Closed-form bounds for dibenzo[g,p]chrysene in the Hubbard model

The molecule is C₂₆H₁₆, with the SMILES c1ccc2c(c1)c1ccccc1c1c3ccccc3c3ccccc3c21. Its 26 carbons, numbered in that order, have one π orbital each, and the 31 bonds are 1–2–3–4–5–6, 7–8–…–26, 1–6, 4–26, 5–7, 7–12, 13–26, 14–19 and 20–25. The Hamiltonian is H = −t Σ hᵢⱼ + U Σ nᵢ↑nᵢ↓, where hᵢⱼ = Σσ (c†ᵢσ cⱼσ + h.c.) hops along a bond. Here t = 1 and U = 3, so energies are in units of t.

We bracket E₀, the lowest energy of this finite lattice model with 26 π electrons, from the bond graph and its spectrum. Working figures are rounded, while bounds come from interval arithmetic.

Bounds are rounded outwards (lower ones down, upper ones up), and working figures to the nearest. Gaps and percentages come from the printed bounds, and a percentage after “at least” is rounded down.

The graph is bipartite, with the 13 atoms 1, 3, 5, 8, 10, 12, 14, 16, 18, 20, 22, 24 and 26 on one sublattice and 13 on the other, so by Lieb's theorem the ground state has spin 0. Its adjacency matrix A has no zero eigenvalues, and the eigenvalues are ±x, where y = x² solves y¹³ − 31y¹² + 419y¹¹ − … − 576 = 0. So x = 2.6218, 2.2784, 2.0326, 1.8912, 1.6616, 1.3174, 1.3081, 1.2777, 1 (twice), 0.7926, 0.7046 and 0.5115. Dropping the repulsion gives E₀ ≥ −2Σx ≥ −36.796.

Langer and Mattis's bound splits H − 19.5 by spin, into two copies of Tσ + 0.75Σsᵢ(nᵢσ − ½), where Tσ is one spin's hopping and sᵢ = 2nᵢ,−σ − 1 = ±1 is conserved. With s the diagonal matrix of those signs, each is at least −½tr√(A² + 0.5625 − 0.75(As + sA)). Changing sign on one sublattice reverses only the last term, so by concavity it can be dropped:
E₀ ≥ 19.5 − tr√(A² + 0.5625) ≈ 19.5 − 2(2.7270 + 2.3987 + 2.1666 + 2.0345 + 1.8230 + 1.5159 + 1.5079 + 1.4816 + 2×1.2500 + 1.0912 + 1.0291 + 0.9078) = −22.8666, and the certified bound is E₀ ≥ −22.867.

Counting closed walks avoids the eigenvalues. From tr A² = 62, Jensen's inequality gives E₀ ≥ 19.5 − 26√(31/13 + 0.5625) ≥ −25.135. The graph has 31 bonds, 46 two-bond paths, 72 three-bond paths, 10 three-armed stars and six 6-cycles, so tr A⁴ = 2×31 + 4×46 = 246 and tr A⁶ = 2×31 + 12×46 + 6×72 + 12×10 + 12×6 = 1238. The Gauss rule with these moments of y = x² has nodes at the roots of 11y² − 73y + 70, 1.1626 and 5.4738, with weights 18.6301 and 7.3699. It can only overestimate √(y + 0.5625), whose fourth derivative is negative, so E₀ ≥ −23.077, which recovers 91% of the 2.268 that Jensen lost.

For upper bounds, let the two spins fill the negative levels of −A with opposite staggered potentials ±Δ. At Δ = 0.8, with ω = √(x² + Δ²), each eigenvalue ±x contributes −x²/ω to the hopping energy and Δ/ω to the total staggered moment.

x | eigenvalues | ω | x²/ω | Δ/ω
2.6218 | 2 | 2.7411 | 2.5077 | 0.2919
2.2784 | 2 | 2.4148 | 2.1497 | 0.3313
2.0326 | 2 | 2.1844 | 1.8913 | 0.3662
1.8912 | 2 | 2.0534 | 1.7418 | 0.3896
1.6616 | 2 | 1.8442 | 1.4971 | 0.4338
1.3174 | 2 | 1.5413 | 1.1260 | 0.5190
1.3081 | 2 | 1.5333 | 1.1160 | 0.5218
1.2777 | 2 | 1.5075 | 1.0829 | 0.5307
1.0000 | 4 | 1.2806 | 0.7809 | 0.6247
0.7926 | 2 | 1.1262 | 0.5578 | 0.7104
0.7046 | 2 | 1.0660 | 0.4657 | 0.7505
0.5115 | 2 | 0.9495 | 0.2755 | 0.8425

The hopping energy is −31.9466, and the moment per atom is m = 0.53362. Each atom's double occupancy is (1 − mᵢ²)/4, and uneven moments only lower the total, so this spin-density wave's repulsion is at most 19.5(1 − m²) ≈ 13.9474, and E₀ ≤ −17.999. A self-consistent unrestricted determinant reaches −18.027, with |n↑ − n↓| = 0.58 (3, 6, 8, 11, 15, 18, 21, 24), 0.56 (1, 2, 9, 10, 16, 17, 22, 23), 0.49 (13, 26), 0.47 (5, 7, 19, 20) and 0.46 (4, 12, 14, 25) on the atoms in brackets.

The free determinant Φ can also be mixed with Σ(nᵢ↑ − ½)(nᵢ↓ − ½)Φ. Φ's bond orders pᵢⱼ = (sign A)ᵢⱼ are 0.629 (1–2), 0.696 (1–6), 0.699 (2–3), 0.590 (3–4), 0.551 (4–5), 0.459 (4–26), 0.597 (5–6), 0.444 (5–7) and 0.631 (13–26) up to symmetry. Before rounding, they have Σp⁴ = 4.399 over all pairs and Σp³ = 6.858 over bonds. By Wick's theorem the new state has norm² v = (26 + 2×4.399)/16 = 2.175, and lies (36.795 + 2×6.858)/(4v) = 5.806 above Φ. This two-state mixture has about −17.295 + 2.903 − √(2.903² + 9v), and gives E₀ ≤ −19.683.

A product of singlets puts the six-electron ground state on the hexagons {1, 2, 3, 4, 5, 6}, {7, 8, 9, 10, 11, 12}, {14, 15, 16, 17, 18, 19} and {20, 21, 22, 23, 24, 25} (at most −4.4333 each) and the two-electron one on 13–26 (1.5 − √6.25 = −1.0000). The other six bonds average to zero, so E₀ ≤ −18.733.

With the two-state mixture, −22.867 ≤ E₀ ≤ −19.683, a gap of 16% of that state's binding energy from separate atoms. A matrix-product state of bond dimension 200 reaches −20.967, so at least 40% of that gap is on the upper side. The ground state is also a trial state at any other U′, with energy E₀ + (U′ − 3)D, where D = Σ⟨nᵢ↑nᵢ↓⟩. Langer and Mattis's bound is −30.993 at U′ = 1 and −15.857 at U′ = 6, so (−15.857 + 20.967)/3 ≤ D ≤ (−20.967 + 30.993)/2. The mean double occupancy D/26 therefore lies between 0.065 and 0.193.